Bounds from concavity in the extended Hubbard model of poly(vinylidene 2,6-pyridinylene)

An infinite chain of C7H5N units is modelled by one π orbital on each of the sites A, B, C, E, F, G, L (carbon); D (imine nitrogen). Each cell's bonds, with the far end's cell offset in brackets, are of five types:
  α: A–B, with t = 2.6
  β: C–D, D–E, with t = 2.4
  γ: C–L, E–F, with t = 2.4
  δ: F–G, G–L, with t = 2.4
  ζ: A–C, E–A(1), with t = 2.2
Coordination numbers are 3 for A, C and E, 1 for B, and 2 for D, F, G and L.

  H = Σ_bonds [−t T_ij + V q_i q_j] + Σ_sites [(U/2) q_i² + ε q_i],

with T_ij = Σ_σ (c†_iσ c_jσ + h.c.) and q_i = n_i − 1. Here V = 4 and U = 10; ε = 0 on A, B, C, E, F, G and L; ε = −1.2 on D. Energies are in eV. There are n = 15/16 electrons per site, or 15/2 per cell (the neutral chain has 8 per cell, so it is doped), and e is the ground-state energy per site. What do energy bounds at other values of U prove about w = ⟨∂H/∂U⟩ per site, in any ground state at U = 10?

Bounds on e and w are rounded outwards (lower ones down, upper ones up). Gaps come from the printed numbers.

Here w = 0.0625⟨q_i² on A⟩ + 0.0625⟨q_i² on B⟩ + 0.125⟨q_i² on C and E⟩ + 0.0625⟨q_i² on D⟩ + 0.125⟨q_i² on F and L⟩ + 0.0625⟨q_i² on G⟩, averaged over equivalent terms. The ground state at U = 10 is a trial state at any other U, so e(U) ≤ e(10) + (U − 10)w. A lower bound at a larger U therefore limits w from below, and one at a smaller U from above.

Lower bounds come from Anderson's argument. In a symmetry-averaged state equivalent terms have equal means, so one cell of H − μ Σ q_i has the same mean as any cluster operator h with the same total coefficient for each type of term. That mean is at least the lowest level of h over all particle numbers, or the sum of these if several clusters share h. The equivalent sites are C ~ E and F ~ L. The coefficients are optimized on the sites C0 D0 G0 L0 (I) and A0 B0 C0 L0 (II), and then on A0 B0 C0 D0 F0 G0 L0 and C0 D0 E0 F0 A1 B1 C1, there with T_ij and S_i·S_j allowed on further pairs (S_i the spin at i), in 13 s a point. Sites are named by position, so B1 is site B of cell 1. Upper bounds are from matrix-product states of bond dimension up to 56. The gap between the two is given relative to the energy that the upper bound gains over uncorrelated sites, filled at random so as to minimize just the on-site terms.

At U = 10, with sites numbered from 1 as listed, the coefficients on four sites, at μ = −3.67, round to
  h on I = −4.8 T_12 − 4.4 T_14 − 4.8 T_34 + 5.16 q_1² + 5 q_2² + 9.56 q_4² + 5 q_3² + 8 q_1 q_2 + 6.89 q_1 q_4 + 8 q_3 q_4 + 2.47 q_2 + 4.58 q_1 + 7.06 q_4 + 3.67 q_3.
  h on II = −2.6 T_12 − 0.4 T_34 − 4.4 T_13 + 5 q_1² + 5 q_2² + 4.84 q_3² + 0.44 q_4² + 4 q_1 q_2 + 1.11 q_3 q_4 + 8 q_1 q_3 + 3.67 q_1 + 3.67 q_2 + 2.76 q_3 + 0.28 q_4.
With 0, 1, 2, … electrons the lowest levels are about 29.83, 7.11, −8.26, −14.80, −17.367, −7.75, 6.15, 30.49, 65.39 on I; 18.01, 0.86, −8.05, −8.792, −8.786, −7.88, −0.84, 14.82, 38.77 on II. The proved minima give e ≥ [−17.3669 − 8.7922 + 3.67 × 0.5]/8 ≥ −3.041.

At U = 20, the coefficients on four sites, at μ = −7.96, round to
  h on I = −4.8 T_12 − 4.37 T_14 − 4.8 T_34 + 10.27 q_1² + 10 q_2² + 19.15 q_4² + 10 q_3² + 8 q_1 q_2 + 6.32 q_1 q_4 + 8 q_3 q_4 + 6.76 q_2 + 9.41 q_1 + 15.37 q_4 + 7.96 q_3.
  h on II = −2.6 T_12 − 0.43 T_34 − 4.4 T_13 + 10 q_1² + 10 q_2² + 9.73 q_3² + 0.85 q_4² + 4 q_1 q_2 + 1.68 q_3 q_4 + 8 q_1 q_3 + 7.96 q_1 + 7.96 q_2 + 6.51 q_3 + 0.55 q_4.
The levels are about 32.24, 9.16, −5.71, −10.276, −10.274, 6.76, 27.53, 60.29, 111.24 on I; 21.28, 3.05, −4.46, −5.288, −5.283, −3.77, 11.81, 34.02, 67.24 on II. The proved minima give e ≥ [−10.2762 − 5.2879 + 7.96 × 0.5]/8 ≥ −1.449. Keeping more decimals of the minima gives −1.448.

The table's other lower bounds, including all those on 7 sites, come from separate certificates that are not shown. Unless stated otherwise, what follows uses the better lower bound in each row.
U | lower bound, 4 sites | lower bound, 7 sites | upper bound | uncorrelated sites | gap
0 | −6.053 | −5.212 | – | – | –
2.5 | −5.124 | −4.185 | – | – | –
5 | −4.310 | −3.246 | −3.108 | 0.174 | 4.2%
7.5 | −3.622 | −2.481 | – | – | –
10 | −3.041 | −1.958 | −1.816 | 0.330 | 6.6%
15 | −2.122 | −1.245 | – | – | –
20 | −1.448 | −0.765 | −0.613 | 0.643 | 12%
30 | −0.550 | −0.101 | – | – | –
40 | 0.066 | 0.392 | – | – | –

The chords from U = 10 are:
  to 0: w ≤ (−1.816 + 5.212)/10 ≤ 0.340
  to 2.5: w ≤ (−1.816 + 4.185)/7.5 ≤ 0.316
  to 5: w ≤ (−1.816 + 3.246)/5 ≤ 0.286
  to 7.5: w ≤ (−1.816 + 2.481)/2.5 ≤ 0.266
  to 15: w ≥ (−1.245 + 1.816)/5 ≥ 0.114
  to 20: w ≥ (−0.765 + 1.816)/10 ≥ 0.105
  to 30: w ≥ (−0.101 + 1.816)/20 ≥ 0.085
  to 40: w ≥ (0.392 + 1.816)/30 ≥ 0.073
So 0.114 ≤ w ≤ 0.266, from U = 15 and 7.5. The trial state has 0.185 (uncertified). With four sites the range is 0.063 to 0.424.

At U = 5 the best chords go to 7.5 and 0: w ≥ (−2.481 + 3.108)/2.5 ≥ 0.250 and w ≤ (−3.108 + 5.212)/5 ≤ 0.421, against 0.345 in the trial state.
At U = 20 the best chords go to 30 and 15: w ≥ (−0.101 + 0.613)/10 ≥ 0.051 and w ≤ (−0.613 + 1.245)/5 ≤ 0.127, against 0.080 in the trial state.
Thus w falls by at least 0.123 from U = 5 to 20. Concavity also fills in the table: e(12.5) is at least the average of −1.958 and −1.245, so at least −1.602, and at most −1.816 + 2.5 × (0.266) ≤ −1.151 eV.